Three lower bounds compared for a cubic potential in three dimensions

(a) A particle in three dimensions has H = −∇² + V with V = r³/2 + r²/2 − r/2 (ħ²/2m = 1). E₀ is its lowest energy. Bound E₀ by a solvable potential, by a factorization and by Temple's inequality.
(b) As in (a), with V = r³/2 + 4r² − r/2.

Bounds are rounded outwards (lower ones down, upper ones up), and energy variances are rounded up. Gaps, percentages and ratios of misses come from the rounded numbers as printed.

(a) The ground state has no node, so work among radial states. Here ∇²ψ = ψ″ + 2ψ′/r, with weight r².

The harmonic potential V₀ = 81r²/64 has levels eₙ = (9/8)(4n + 3). Since
  V − V₀ + 17/20 = r³/2 − 49r²/64 − r/2 + 17/20 = (r − 5/4)²(r/2 + 1/4) + (15/64)(r − 7/5)² ≥ 0
min–max gives E₀ ≥ 27/8 − 17/20 = 101/40.

For real W(r), integrating ‖ψ′ + Wψ‖² by parts gives H = A†A + U, with A = d/dr + W and U = V + div W − W², where div W = W′ + 2W/r (it is enough to treat ψ that vanish near r = 0). As A†A ≥ 0, E₀ ≥ inf U, and a number lies under U if the difference can be written with no negative term. With W = kr + b + a/r, U = r³/2 + (1/2 − k²)r² − (2bk + 1/2)r − 2ak − b² + 3k + (2b − 2ab)/r + (a − a²)/r², and inf U is largest near a = 0.0962, b = −0.305 and k = 1.29. For W = 13r/10 − 3/10 + 1/(10r),
  div W = 39/10 − 3/(5r) + 1/(10r²) and W² = 169r²/100 − 39r/50 + 7/20 − 3/(50r) + 1/(100r²)
  U = r³/2 − 119r²/100 + 7r/25 + 71/20 − 27/(50r) + 9/(100r²)
  r²(U − 21/8) = r⁵/2 − 119r⁴/100 + 7r³/25 + 37r²/40 − 27r/50 + 9/100 = (r − 4/3)²[(r − 1/3)²(r/2 + 729/1600) + 101r²/4800 + 587r/28800] + 11r³/9600 + 521r²/43200 ≥ 0
so E₀ ≥ 21/8 > 2.62.

Let E₁ be the next level in this sector. The harmonic potential V₀ = 16r²/9 has levels eₙ = (4/3)(4n + 3). Since
  V − V₀ + 13/6 = r³/2 − 23r²/18 − r/2 + 13/6 = (r − 2)²(r/2 + 1/24) + (49/72)(r − 12/7)² ≥ 0
min–max gives E₁ ≥ 28/3 − 13/6 = 43/6. If E₁ ≥ ρ, then (H − E₀)(H − ρ) ≥ 0, so a state of mean energy η < ρ and variance σ² gives Temple's bounds η − σ²/(ρ − η) ≤ E₀ ≤ η.

For ψ = (1 + 2r)φ with φ = e^(−2r), (H − 3)ψ = (r⁴ + 3r³/2 − r²/2 − 29r/2 + 9)φ. Averaging over the normalized φ², ⟨rⁿ⁺¹⟩/⟨rⁿ⟩ = (n + 3)/4, so ⟨r⟩ = 3/4, ⟨r²⟩ = 3/4, ⟨r³⟩ = 15/16, ⟨r⁴⟩ = 45/32, ⟨r⁵⟩ = 315/128, ⟨r⁶⟩ = 315/64, ⟨r⁷⟩ = 2835/256 and ⟨r⁸⟩ = 14175/512. Then
  ‖ψ‖² = ⟨4r² + 4r + 1⟩ = 3 + 3 + 1 = 7
  (ψ, (H − 3)ψ) = ⟨2r⁵ + 4r⁴ + r³/2 − 59r²/2 + 7r/2 + 9⟩ = 315/64 + 45/8 + 15/32 − 177/8 + 21/8 + 9 = 33/64
  ‖(H − 3)ψ‖² = ⟨r⁸ + 3r⁷ + 5r⁶/4 − 61r⁵/2 − 101r⁴/4 + 83r³/2 + 805r²/4 − 261r + 81⟩ = 14175/512 + 8505/256 + 1575/256 − 19215/256 − 4545/128 + 1245/32 + 2415/16 − 783/4 + 81 = 16173/512
so η = 3 + (33/64)/7 = 1377/448 and σ² = (16173/512)/7 − (33/448)² < 4.51. Thus E₀ ≥ 1377/448 − 4.51/(43/6 − 1377/448) > 1.97.

So 2.62 ≤ E₀ ≤ 3.08, a gap of 16% of the zero-point energy (2.85). Numerically (uncertified) E₀ ≈ 2.757. On the same scale the lower bounds 2.52, 2.62 and 1.97 miss it by 8.3%, 4.8% and 28%, and the upper by 11%. Here the factorization comes 0.237/0.137 ≈ 1.7 times closer than the solvable potential.

(b) The harmonic potential V₀ = 441r²/100 has levels eₙ = (21/10)(4n + 3). Since
  V − V₀ + 17/40 = r³/2 − 41r²/100 − r/2 + 17/40 = (r − 1)²(r/2 + 1/20) + (27/50)(r − 5/6)² ≥ 0
min–max gives E₀ ≥ 63/10 − 17/40 = 47/8.

With W = kr + b + a/r, U = r³/2 + (4 − k²)r² − (2bk + 1/2)r − 2ak − b² + 3k + (2b − 2ab)/r + (a − a²)/r², and inf U is largest near a = 0.0238, b = −0.106 and k = 2.19. For W = 35r/16 − 7/64 + 9/(320r),
  div W = 105/16 − 7/(32r) + 9/(320r²) and W² = 1225r²/256 − 245r/512 + 553/4096 − 63/(10240r) + 81/(102400r²)
  U = r³/2 − 201r²/256 − 11r/512 + 26327/4096 − 2177/(10240r) + 2799/(102400r²)
  r²(U − 237/40) = r⁵/2 − 201r⁴/256 − 11r³/512 + 10291r²/20480 − 2177r/10240 + 2799/102400 = (r − 1/4)²[(r − 1)²(r/2 + 217/768) + (35/192)(r − 7/10)²] + (1/256)(r − 17/20)² + 13/10240 ≥ 0
so E₀ ≥ 237/40 > 5.92.

The harmonic potential V₀ = 81r²/16 has levels eₙ = (9/4)(4n + 3). Since
  V − V₀ + 5/3 = r³/2 − 17r²/16 − r/2 + 5/3 = (1/2)r(r − 2)² + (15/16)(r − 4/3)² ≥ 0
min–max gives E₁ ≥ 63/4 − 5/3 = 169/12 > 14.

For ψ = (1 + 4r)φ with φ = e^(−3r), (H − 6)ψ = (2r⁴ + 33r³/2 + 2r² − 121r/2 + 33 − 2/r)φ. Averaging over the normalized φ², ⟨rⁿ⁺¹⟩/⟨rⁿ⟩ = (n + 3)/6, so ⟨1/r²⟩ = 18, ⟨1/r⟩ = 3, ⟨r⟩ = 1/2, ⟨r²⟩ = 1/3, ⟨r³⟩ = 5/18, ⟨r⁴⟩ = 5/18, ⟨r⁵⟩ = 35/108, ⟨r⁶⟩ = 35/81, ⟨r⁷⟩ = 35/54 and ⟨r⁸⟩ = 175/162. Then
  ‖ψ‖² = ⟨16r² + 8r + 1⟩ = 16/3 + 4 + 1 = 31/3
  (ψ, (H − 6)ψ) = ⟨8r⁵ + 68r⁴ + 49r³/2 − 240r² + 143r/2 + 25 − 2/r⟩ = 70/27 + 170/9 + 245/36 − 80 + 143/4 + 25 − 6 = 82/27
  ‖(H − 6)ψ‖² = ⟨4r⁸ + 66r⁷ + 1121r⁶/4 − 176r⁵ − 3721r⁴/2 + 839r³ + 14905r²/4 − 4001r + 1331 − 132/r + 4/r²⟩ = 350/81 + 385/9 + 39235/324 − 1540/27 − 18605/36 + 4195/18 + 14905/12 − 4001/2 + 1331 − 396 + 72 = 8207/108
so η = 6 + (82/27)/(31/3) = 1756/279 and σ² = (8207/108)/(31/3) − (82/279)² < 7.27. Thus E₀ ≥ 1756/279 − 7.27/(14 − 1756/279) > 5.35.

So 5.92 ≤ E₀ ≤ 6.30, a gap of 6.3% of the zero-point energy (6.00). Numerically (uncertified) E₀ ≈ 5.987. On the same scale the lower bounds 5.87, 5.92 and 5.35 miss it by 2.0%, 1.1% and 11%, and the upper by 5.2%. Here the factorization comes 0.117/0.067 ≈ 1.7 times closer than the solvable potential.